Is the CCSD density matrix that of any state? The H₆²⁺ pyramid at 2.5 Å, (4e, 6o)

The 6 protons form a pentagonal pyramid (apex last), whose edges all have the length 2.5 Å. H is the Coulomb Hamiltonian of 4 electrons in all 6 orbitals of STO-6G, taken as natural orbitals of the lowest ¹A′. This finite model is defined by its integrals in double precision, and its lower bounds say nothing about the continuum.

Orbitals (Cs labels; main atomic weights):
1 (a′): σ; H6 1s 39%, H3/H5 1s 26%, H1/H2 1s 21%
2 (a′): mixed; H1/H2 1s 50%, H4 1s 25%
3 (a″): σ; H1/H2 1s 52%, H3/H5 1s 48%
4 (a′): σ*; H6 1s 58%, H1/H2 1s 28%
5 (a″): σ*; H3/H5 1s 52%, H1/H2 1s 48%
6 (a′): σ*; H4 1s 54%, H3/H5 1s 46%

The determinant Φ with occupations |202000⟩ lies at −1.4854 hartree. E is H's lowest singlet eigenvalue, in millihartree (mEh) from there, and −E will be called the correlation energy. Which positivity conditions do the CCSD moments break, and does that take the CCSD energy below E?

Energy bounds are rounded outwards (lower ones down, upper ones up), and the Hartree–Fock, MP2, CCSD and CCSD(T) energies towards E. The bounds' gaps, and the percentages that follow, come from the printed numbers.

⟨H⟩ is linear in the one- and two-electron density matrices (the moments), so its minimum under conditions that every state obeys is a lower bound, here certified in interval arithmetic. The minimizing moments are called the optimum. With annihilators a, occupations n = a†a and their total N, ⟨B†B⟩ ≥ 0 for any linear combination B of monomials aa (D), a†a† (Q) or a†a (G). For aaa (T1) or a†aa (T2), the three-electron terms cancel in ⟨B†B + BB†⟩ ≥ 0. The moments are spin-invariant, and obey the sum rules ⟨X(N − 4)⟩ = ⟨XS_z⟩ = 0 for X = 1 or a†a.

Full CI (57 ¹A′ functions) gives a state Ψ with the leading weights |202000⟩ 0.289, |220000⟩ 0.281, |111010⟩ 0.123, |200101⟩ 0.063, |002200⟩ 0.039, |020200⟩ 0.037. Another singlet has practically the same energy, so an optimum may resemble a mixture of states more than Ψ. Ψ proves E ≤ −325.11 and is numerically exact, so a lower bound's gap to that is its own slack. MP2, CCSD (iterated from the CISD amplitudes) and CCSD(T) are floating-point values for the same H, on the restricted Hartree–Fock solution that Φ relaxes to. Its HOMO–LUMO gap is 0.14 hartree. In mEh from Φ, it lies at −12.89, MP2 at −253.79, CCSD at −304.43 and CCSD(T) at −325.77.

The CCSD moments are symmetrized matrix elements between its left (Λ) and right states. They obey the sum rules and give its energy, but since the two states differ, squares need not be positive. Like the optima, they are uncertified. In this selection, n with no arrow counts both spins, and S is an orbital's spin.
rounded mean of | Ψ | CCSD | DQG+T1+T2 | DQG
n₁ | 1.493 | 1.528 | 1.473 | 1.558
n₂ | 0.885 | 0.549 | 0.831 | 0.809
n₃ | 0.874 | 1.324 | 0.836 | 0.814
n₄ | 0.362 | 0.179 | 0.376 | 0.337
n₅ | 0.220 | 0.384 | 0.242 | 0.241
n₆ | 0.165 | 0.036 | 0.241 | 0.241
a†₃↑a†₃↓a₂↓a₂↑ | −0.324 | −0.250 | −0.133 | −0.161
a†₄↑a†₄↓a₁↓a₁↑ | −0.207 | −0.162 | −0.178 | −0.254
a†₅↑a†₅↓a₁↓a₁↑ | −0.113 | −0.106 | −0.075 | −0.083
S₂·S₅ | −0.080 | −0.116 | −0.066 | −0.090
S₁·S₃ | −0.073 | −0.126 | −0.096 | −0.065

An eigenvalue is the least value of a condition's mean square over B with coefficients of norm 1. For the CCSD moments:
condition | eigenvalue | its operator B
D | −0.017 | 0.41 a₄↓a₂↑ − 0.41 a₄↑a₂↓ − 0.39 a₅↓a₅↑ − 0.34 a₃↓a₃↑ + 0.26 a₅↓a₃↑ + …
Q | −0.0011 | 0.70 a†₁↑a†₃↓ + 0.70 a†₁↓a†₃↑ + …
G | −0.018 | 0.61 a†₁↑a₅↑ + 0.61 a†₁↓a₅↓ + 0.20 a†₂↑a₃↑ + 0.20 a†₂↓a₃↓ + 0.18 a†₃↑a₆↑ + …
T1 | −0.020 | 0.46 a₃↓a₃↑a₁↑ + 0.44 a₃↓a₃↑a₂↑ + 0.42 a₅↑a₃↓a₁↑ − 0.33 a₅↓a₃↑a₁↑ − 0.23 a₄↑a₃↓a₃↑ + …
T2 | −0.043 | 0.34 n₂↑a₃↑ + 0.33 n₅↓a₃↑ + 0.32 n₅↑a₃↑ + 0.31 n₂↓a₃↑ − 0.28 a†₃↓a₂↓a₂↑ + …

CCSD violates D, for example on orbitals 2 [mixed], 3 [σ] and 4, 5 [σ*]. Take B₁ = a₃↓a₃↑, B₂ = a₅↓a₅↑ and B₃ = a₄↓a₂↑.
rounded mean of | Ψ | CCSD
B₁†B₁ = n₃↑n₃↓ | 0.358 | 0.567
B₂†B₂ = n₅↑n₅↓ | 0.031 | 0.097
B₃†B₃ = n₂↑n₄↓ | 0.058 | 0.040
B₁†B₂ = a†₃↑a†₃↓a₅↓a₅↑ | −0.020 | −0.230
B₁†B₃ = a†₃↑a†₃↓a₄↓a₂↑ | 0.040 | 0.103
B₂†B₃ = a†₅↑a†₅↓a₄↓a₂↑ | −0.004 | −0.022
For B = B₁ + 2B₂ − B₃, the last column gives ⟨B†B⟩ = 0.567 + 4×0.097 + 0.040 − 4×0.230 − 2×0.103 + 4×0.022 = −0.043, against 0.396 in Ψ.

CCSD violates G, for example on orbitals 2 [mixed], 3 [σ] and 4 [σ*]. Take B₁ = a†₄↑a₃↓, B₂ = a†₂↑a₃↓ and B₃ = a†₃↑a₄↓.
rounded mean of | Ψ | CCSD
B₁†B₁ = n₃↓(1−n₄↑) = n₃↓ − n₃↓n₄↑ | 0.3797 | 0.5931
B₂†B₂ = (1−n₂↑)n₃↓ = n₃↓ − n₂↑n₃↓ | 0.4062 | 0.5626
B₃†B₃ = (1−n₃↑)n₄↓ = n₄↓ − n₃↑n₄↓ | 0.1236 | 0.0209
B₁†B₂ = −n₃↓a†₂↑a₄↑ | −0.0183 | −0.0725
B₁†B₃ = a†₃↓a₄↑a†₃↑a₄↓ = −a†₃↑a†₃↓a₄↓a₄↑ | −0.0056 | 0.0560
B₂†B₃ = a†₃↓a₂↑a†₃↑a₄↓ = −a†₃↑a†₃↓a₄↓a₂↑ | −0.0402 | −0.1030
For B = B₁ − 2B₂ − 11B₃, the last column gives ⟨B†B⟩ = 0.5931 + 4×0.5626 + 121×0.0209 + 4×0.0725 − 22×0.0560 − 44×0.1030 = −0.1016, against 15.3877 in Ψ.

CCSD violates T1, for example on orbitals 1 [σ], 2 [mixed], 3 [σ] and 4, 5 [σ*]. Take B₁ = a₅↑a₄↑a₂↓, B₂ = a₃↑a₁↓a₁↑ and B₃ = a₃↑a₂↓a₁↑, with {B₁†, B₂} = 0 (braces are anticommutators).
rounded mean of | Ψ | CCSD
{B₁†, B₁} = n₂↓n₄↑n₅↑ + (1−n₂↓)(1−n₄↑)(1−n₅↑) = 1 − n₂↓ − n₄↑ − n₅↑ + n₂↓n₄↑ + n₂↓n₅↑ + n₄↑n₅↑ | 0.4150 | 0.5652
{B₂†, B₂} = n₁↑n₁↓n₃↑ + (1−n₁↑)(1−n₁↓)(1−n₃↑) | 0.3669 | 0.4164
{B₃†, B₃} = n₁↑n₂↓n₃↑ + (1−n₁↑)(1−n₂↓)(1−n₃↑) | 0.0566 | 0.0206
{B₁†, B₃} = −[n₂↓ + (1−n₂↓)]a†₄↑a†₅↑a₃↑a₁↑ = −a†₄↑a†₅↑a₃↑a₁↑ | −0.0206 | −0.0512
{B₂†, B₃} = [n₁↑n₃↑ − (1−n₁↑)(1−n₃↑)]a†₁↓a₂↓ = −(1 − n₁↑ − n₃↑)a†₁↓a₂↓ | −0.0192 | −0.0863
For B = B₁ + 2B₂ + 9B₃, the last column gives ⟨B†B + BB†⟩ = 0.5652 + 4×0.4164 + 81×0.0206 − 18×0.0512 − 36×0.0863 = −0.1290, against 5.4052 in Ψ.

CCSD violates T2, for example on orbitals 2 [mixed], 3 [σ] and 5, 6 [σ*]. Take B₁ = a†₅↓a₆↑a₂↑, B₂ = a†₆↓a₆↑a₃↑ and B₃ = a†₆↓a₆↑a₅↑.
rounded mean of | Ψ | CCSD
{B₁†, B₁} = n₂↑(1−n₅↓)n₆↑ + (1−n₂↑)n₅↓(1−n₆↑) = n₅↓ − n₂↑n₅↓ + n₂↑n₆↑ − n₅↓n₆↑ | 0.0401 | 0.1077
{B₂†, B₂} = n₃↑n₆↑(1−n₆↓) + (1−n₃↑)(1−n₆↑)n₆↓ | 0.0737 | 0.0058
{B₃†, B₃} = n₅↑n₆↑(1−n₆↓) + (1−n₅↑)(1−n₆↑)n₆↓ | 0.0720 | 0.0019
{B₁†, B₂} = −[n₆↑ + (1−n₆↑)]a†₂↑a†₆↓a₅↓a₃↑ = −a†₂↑a†₆↓a₅↓a₃↑ | 0.0069 | −0.0028
{B₁†, B₃} = −[n₆↑ + (1−n₆↑)]a†₂↑a†₆↓a₅↓a₅↑ = −a†₂↑a†₆↓a₅↓a₅↑ | −0.0063 | 0.0162
{B₂†, B₃} = [n₆↑(1−n₆↓) − (1−n₆↑)n₆↓]a†₃↑a₅↑ = (n₆↑ − n₆↓)a†₃↑a₅↑ | 0.0007 | 0.0034
For B = B₁ + 2B₂ − 4B₃, the last column gives ⟨B†B + BB†⟩ = 0.1077 + 4×0.0058 + 16×0.0019 − 4×0.0028 − 8×0.0162 − 16×0.0034 = −0.0339, against 1.5537 in Ψ.

The lower bounds L are:
conditions | L | gap over −E | seconds
DQ | −469.83 | 45% | 0.05
DQG | −351.70 | 8.2% | 0.07
DQG+T1 | −350.41 | 7.8% | 0.1
DQG+T1+T2 | −337.20 | 3.7% | 0.5
Each comes with an identity ⟨H⟩ − L = a sum of squares, which holds for any moments that obey the sum rules. Split by condition, the certificates found give, in mEh:
certificate | moments | D | Q | G | T1 | T2 | rounding | ⟨H⟩ − L
DQ | Ψ | 118.62 | 26.09 | – | – | – | 0.01 | 144.72
DQ | CCSD | 136.65 | 28.74 | – | – | – | 0.01 | 165.40
DQG | Ψ | 5.60 | 0.90 | 20.08 | – | – | 0.01 | 26.59
DQG | CCSD | 12.91 | 1.44 | 32.92 | – | – | 0.00 | 47.27
DQG+T1 | Ψ | 4.61 | 0.00 | 16.83 | 3.85 | – | 0.01 | 25.30
DQG+T1 | CCSD | 10.99 | 0.00 | 27.26 | 7.73 | – | 0.00 | 45.98
DQG+T1+T2 | Ψ | 1.10 | 0.00 | 0.00 | 0.00 | 10.98 | 0.01 | 12.09
DQG+T1+T2 | CCSD | 4.79 | 0.00 | 0.00 | 0.00 | 27.98 | 0.00 | 32.77

CCSD is at least 20.68 mEh above E (about 6.4% of −E), although no state has its moments. CCSD(T) lies within the last pair of printed bounds, which do not say on which side of E it is. MP2 is at least 71.32 mEh above E (about 22% of −E).